Onsager's bound for 120 ions in a quartic trap

120 classical point ions move in three dimensions, each of charge q = 1. A pair at distance r has the energy qq′/r, and the trap gives each particle ρ⁴/4 + ρ²/2, where ρ is its distance from the centre. Enclose the lowest energy E₀.

Bounds are rounded outwards (lower ones down, upper ones up). Gaps come from the printed bounds.

Onsager's idea is to smear each charge over a ball of radius a. By Newton's theorem that can only lower the repulsions, and it adds the self-energy 3q²/(5a). The result is a charged fluid, whose energy is convex in its density, so it can't lie below the fluid's equilibrium.

Averaging over the ball takes ρ² to ρ² + (3/5)a² and ρ⁴ to ρ⁴ + 2a²ρ² + (3/7)a⁴. With a = 0.49 (the best in a scan by steps of 0.01), a ball in the well W = ρ⁴/4 + 0.7599ρ²/2 thus has the true trap energy plus 0.060912. In equilibrium Gauss's law puts the charge y = ρ²W′ = ρ⁵ + 0.7599ρ³ within ρ, so the fluid runs from ρ = 0 to R = 2.54814, where y = 120. Its energy ∫ (y/ρ + W) dy is the rise of 0.694444ρ⁹ + 1.22127ρ⁷ + 0.519703ρ⁵ between them, which is 4052.87 with the unrounded edges and coefficients. Correcting 120 trap energies, and removing 120 self-energies of 1.2245, gives E₀ ≥ 3898.62. These other radii do worse:
a | coefficient of ρ²/2 | outer edge | self-energy | lower bound
0.19 | 0.9639 | 2.533 | 3.1579 | 3728.0
0.29 | 0.9159 | 2.537 | 2.069 | 3844.1
0.39 | 0.8479 | 2.542 | 1.5385 | 3887.3
0.59 | 0.6519 | 2.556 | 1.0169 | 3891.4
0.69 | 0.5239 | 2.566 | 0.8696 | 3871.4
0.89 | 0.2079 | 2.589 | 0.6742 | 3803.5
In every row, the inner edge is 0.

The best of 300 numerical descents gives 3898.62 ≤ E₀ ≤ 3904.51. Its particles lie at these ρ:
fluid | crystal | 2a | median distance to the nearest particle
0.00–2.55 | 22 at 1.41–1.43, 98 at 2.20–2.26 | 0.98 | 0.81

Overlapping balls account for 7.7% of the gap (uncertified, from unrounded values): 326 pairs within 0.98, the closest at 0.78. The rest is the smeared crystal's energy above the fluid's. Relative to the correlation energy, 213.4, by which the crystal undercuts the 4117.95 of a fluid in the true trap, the gap is 2.8%.